Anticommuting sets for a compass model in a field on a graph of five sites and seven bonds

Each site has a spin ½ with Pauli matrices X, Y, Z, and a string is a product of these. Enclose the lowest eigenvalue E₀ of
  (a) H = −Y₁Y₂ − Z₁Z₃ + X₁X₄ − X₂X₃ + Z₂Z₄ + Y₃Y₄ + X₄X₅ − 2Y₁ − 2Y₂ − 2Y₃ − Y₄ − 2Y₅
  (b) H = −4Y₁Y₂ − 4X₁X₃ − 2Z₁Z₄ − 4Z₂Z₃ − 2X₂X₄ − 2Y₃Y₄ − 2Z₄Z₅ − Y₁ − Y₂ − Y₃ − Y₄ − 2Y₅

Bounds are rounded outwards (lower ones down, upper ones up). Percentages come from the rounded numbers as printed.

(a) Giving each term its own lowest eigenvalue, E₀ ≥ −16. These terms anticommute:
  Y₁Y₂ with Z₁Z₃, X₁X₄, X₂X₃, Z₂Z₄
  Z₁Z₃ with X₁X₄, X₂X₃, Y₃Y₄, Y₁, Y₃
  X₁X₄ with Z₂Z₄, Y₃Y₄, Y₁, Y₄
  X₂X₃ with Z₂Z₄, Y₃Y₄, Y₂, Y₃
  Z₂Z₄ with Y₃Y₄, X₄X₅, Y₂, Y₄
  Y₃Y₄ with X₄X₅
  X₄X₅ with Y₄, Y₅
A sum Σ aP of mutually anticommuting strings squares to Σ a², so it is at least −√(Σ a²). Splitting the terms into such groups,
  −2Y₁ − Z₁Z₃ + X₁X₄ ≥ −√(4 + 1 + 1) = −√6
  −2Y₂ − X₂X₃ + Z₂Z₄ ≥ −√(4 + 1 + 1) = −√6
  X₄X₅ − 2Y₅ ≥ −√(1 + 4) = −√5
  −Y₁Y₂ − 2Y₃ − Y₄ + Y₃Y₄ ≥ −5 (term by term)
and E₀ ≥ −5 − √5 − 2√6 ≥ −12.1351.

Putting a = ⟨P⟩ gives Σ⟨P⟩² ≤ 1 on any such set. These inequalities can be added with weights, even where the sets overlap. The weighted sets
  2 × {Z₁Z₃, X₂X₃, Y₃}
  2 × {Z₁Z₃, X₁X₄, Y₁}
  1 × {Y₁Y₂, X₁X₄, Z₂Z₄}
  2 × {X₂X₃, Z₂Z₄, Y₂}
  1 × {Z₂Z₄, Y₃Y₄, X₄X₅}
  1 × {Z₂Z₄, X₄X₅, Y₄}
  2 × {X₄X₅, Y₅}
add up to ⟨Y₁Y₂⟩² + 4⟨Z₁Z₃⟩² + 3⟨X₁X₄⟩² + 4⟨X₂X₃⟩² + 5⟨Z₂Z₄⟩² + ⟨Y₃Y₄⟩² + 4⟨X₄X₅⟩² + 2⟨Y₁⟩² + 2⟨Y₂⟩² + 2⟨Y₃⟩² + ⟨Y₄⟩² + 2⟨Y₅⟩² ≤ 11. By Cauchy–Schwarz, with each squared coupling divided by its coefficient in that sum,
  ⟨H⟩² ≤ 11·(1 + 1/4 + 1/3 + 1/4 + 1/5 + 1 + 1/4 + 4/2 + 4/2 + 4/2 + 1 + 4/2) = 8107/60,
so E₀ ≥ −11.6240.

For an upper bound, start from the state with Y₁ = Y₂ = Y₃ = Y₄ = Y₅ = 1. With c = cos θ and s = sin θ, U = exp(iθG/2) has U†PU = cP + i·sPG if P anticommutes with G. Apply U in turn for
  G = X₄Z₅, c₁ = 15/17, s₁ = −8/17
  G = Z₁X₄, c₂ = 24/25, s₂ = −7/25
  G = X₂Z₄, c₃ = 24/25, s₃ = 7/25
  G = Z₂X₃, c₄ = 24/25, s₄ = 7/25
Only products of the fixed strings have nonzero means in the starting state, so ⟨Y₁Y₂⟩ = c₂c₃c₄ = 13824/15625, ⟨Z₁Z₃⟩ = −c₁s₂s₃s₄ = 1029/53125, ⟨X₁X₄⟩ = s₂c₃ = −168/625, ⟨X₂X₃⟩ = c₃s₄ = 168/625, ⟨Z₂Z₄⟩ = −s₃ = −7/25, ⟨Y₃Y₄⟩ = c₁c₂c₃c₄ = 41472/53125, ⟨X₄X₅⟩ = s₁c₃ = −192/425, ⟨Y₁⟩ = c₂ = 24/25, ⟨Y₂⟩ = c₃c₄ = 576/625, ⟨Y₃⟩ = c₄ = 24/25, ⟨Y₄⟩ = c₁c₂c₃ = 1728/2125, ⟨Y₅⟩ = c₁ = 15/17. This gives ⟨H⟩ = −13824/15625 − 1029/53125 − 168/625 − 168/625 − 7/25 + 41472/53125 − 192/425 − 2·(24/25) − 2·(576/625) − 2·(24/25) − 1728/2125 − 2·(15/17) ≤ −9.6539.

Hence −11.6240 ≤ E₀ ≤ −9.6539, a gap of 20% of the trial energy's depth below the spectrum's mean (at 0). Numerically (uncertified) E₀ ≈ −9.7786, so the lower bound has 94% of the slack. In the numerical ground state the sets have Σ⟨P⟩² ≈ 1.00, 1.00, 0.91, 1.00, 0.85, 0.93, 0.99. Equality in the bound would need, among other things, ⟨Y₃Y₄⟩ ≈ −0.95, ⟨Y₄⟩ ≈ 0.95 and ⟨Y₁Y₂⟩ ≈ 0.95, where that state has 0.77, 0.82 and 0.86.

(b) Term by term, E₀ ≥ −26. These terms anticommute:
  Y₁Y₂ with X₁X₃, Z₁Z₄, Z₂Z₃, X₂X₄
  X₁X₃ with Z₁Z₄, Z₂Z₃, Y₃Y₄, Y₁, Y₃
  Z₁Z₄ with X₂X₄, Y₃Y₄, Y₁, Y₄
  Z₂Z₃ with X₂X₄, Y₃Y₄, Y₂, Y₃
  X₂X₄ with Y₃Y₄, Z₄Z₅, Y₂, Y₄
  Y₃Y₄ with Z₄Z₅
  Z₄Z₅ with Y₄, Y₅
Grouping the terms,
  −4Y₁Y₂ − 4X₁X₃ − 4Z₂Z₃ ≥ −√(16 + 16 + 16) = −4√3
  −2X₂X₄ − 2Z₁Z₄ − 2Y₃Y₄ ≥ −√(4 + 4 + 4) = −2√3
  −2Z₄Z₅ − 2Y₅ ≥ −√(4 + 4) = −2√2
  −Y₁ − Y₂ − Y₃ − Y₄ ≥ −4 (term by term)
and E₀ ≥ −4 − 2√2 − 6√3 ≥ −17.2208.

The weighted sets
  4 × {Y₁Y₂, X₁X₃, Z₂Z₃}
  1 × {X₁X₃, Z₂Z₃, Y₃}
  1 × {Z₂Z₃, X₂X₄, Y₂}
  1 × {X₁X₃, Z₁Z₄, Y₁}
  1 × {Z₁Z₄, X₂X₄, Y₄}
  1 × {X₁X₃, Z₁Z₄, Y₃Y₄}
  1 × {X₂X₄, Y₃Y₄, Z₄Z₅}
  2 × {Z₄Z₅, Y₅}
add up to 4⟨Y₁Y₂⟩² + 7⟨X₁X₃⟩² + 3⟨Z₁Z₄⟩² + 6⟨Z₂Z₃⟩² + 3⟨X₂X₄⟩² + 2⟨Y₃Y₄⟩² + 3⟨Z₄Z₅⟩² + ⟨Y₁⟩² + ⟨Y₂⟩² + ⟨Y₃⟩² + ⟨Y₄⟩² + 2⟨Y₅⟩² ≤ 12. By Cauchy–Schwarz,
  ⟨H⟩² ≤ 12·(16/4 + 16/7 + 4/3 + 16/6 + 4/3 + 4/2 + 4/3 + 1 + 1 + 1 + 1 + 4/2) = 1760/7,
so E₀ ≥ −15.8565.

For an upper bound, start from the state with Y₁ = Y₂ = Y₃ = Y₄ = Y₅ = 1. Apply U in turn for
  G = X₁Z₃, c₁ = 15/17, s₁ = 8/17
  G = X₂Z₃, c₂ = 12/13, s₂ = −5/13
  G = Z₄X₅, c₃ = 12/13, s₃ = −5/13
  G = Z₂X₄, c₄ = 24/25, s₄ = 7/25
Then ⟨Y₁Y₂⟩ = c₁c₂c₄ = 864/1105, ⟨X₁X₃⟩ = s₁c₂ = 96/221, ⟨Z₁Z₄⟩ = −s₁s₂c₃s₄ = 672/14365, ⟨Z₂Z₃⟩ = −s₂ = 5/13, ⟨X₂X₄⟩ = c₂s₄ = 84/325, ⟨Y₃Y₄⟩ = c₁c₂c₃c₄ = 10368/14365, ⟨Z₄Z₅⟩ = −s₃c₄ = 24/65, ⟨Y₁⟩ = c₁ = 15/17, ⟨Y₂⟩ = c₂c₄ = 288/325, ⟨Y₃⟩ = c₁c₂ = 180/221, ⟨Y₄⟩ = c₃c₄ = 288/325, ⟨Y₅⟩ = c₃ = 12/13. This gives ⟨H⟩ = −4·(864/1105) − 4·(96/221) − 2·(672/14365) − 4·(5/13) − 2·(84/325) − 2·(10368/14365) − 2·(24/65) − 15/17 − 288/325 − 180/221 − 288/325 − 2·(12/13) ≤ −14.5113.

Hence −15.8565 ≤ E₀ ≤ −14.5113, a gap of 9.3% of the trial energy's depth below the spectrum's mean (at 0). Numerically E₀ ≈ −14.9256, so the lower bound has 69% of the slack. In the ground state the sets have Σ⟨P⟩² ≈ 0.94, 0.95, 0.94, 0.95, 0.83, 0.78, 0.71, 1.00. Equality in the bound would need, among other things, ⟨X₂X₄⟩ ≈ 0.50, ⟨Z₁Z₄⟩ ≈ 0.50 and ⟨Z₄Z₅⟩ ≈ 0.50, where that state has 0.31, 0.35 and 0.39.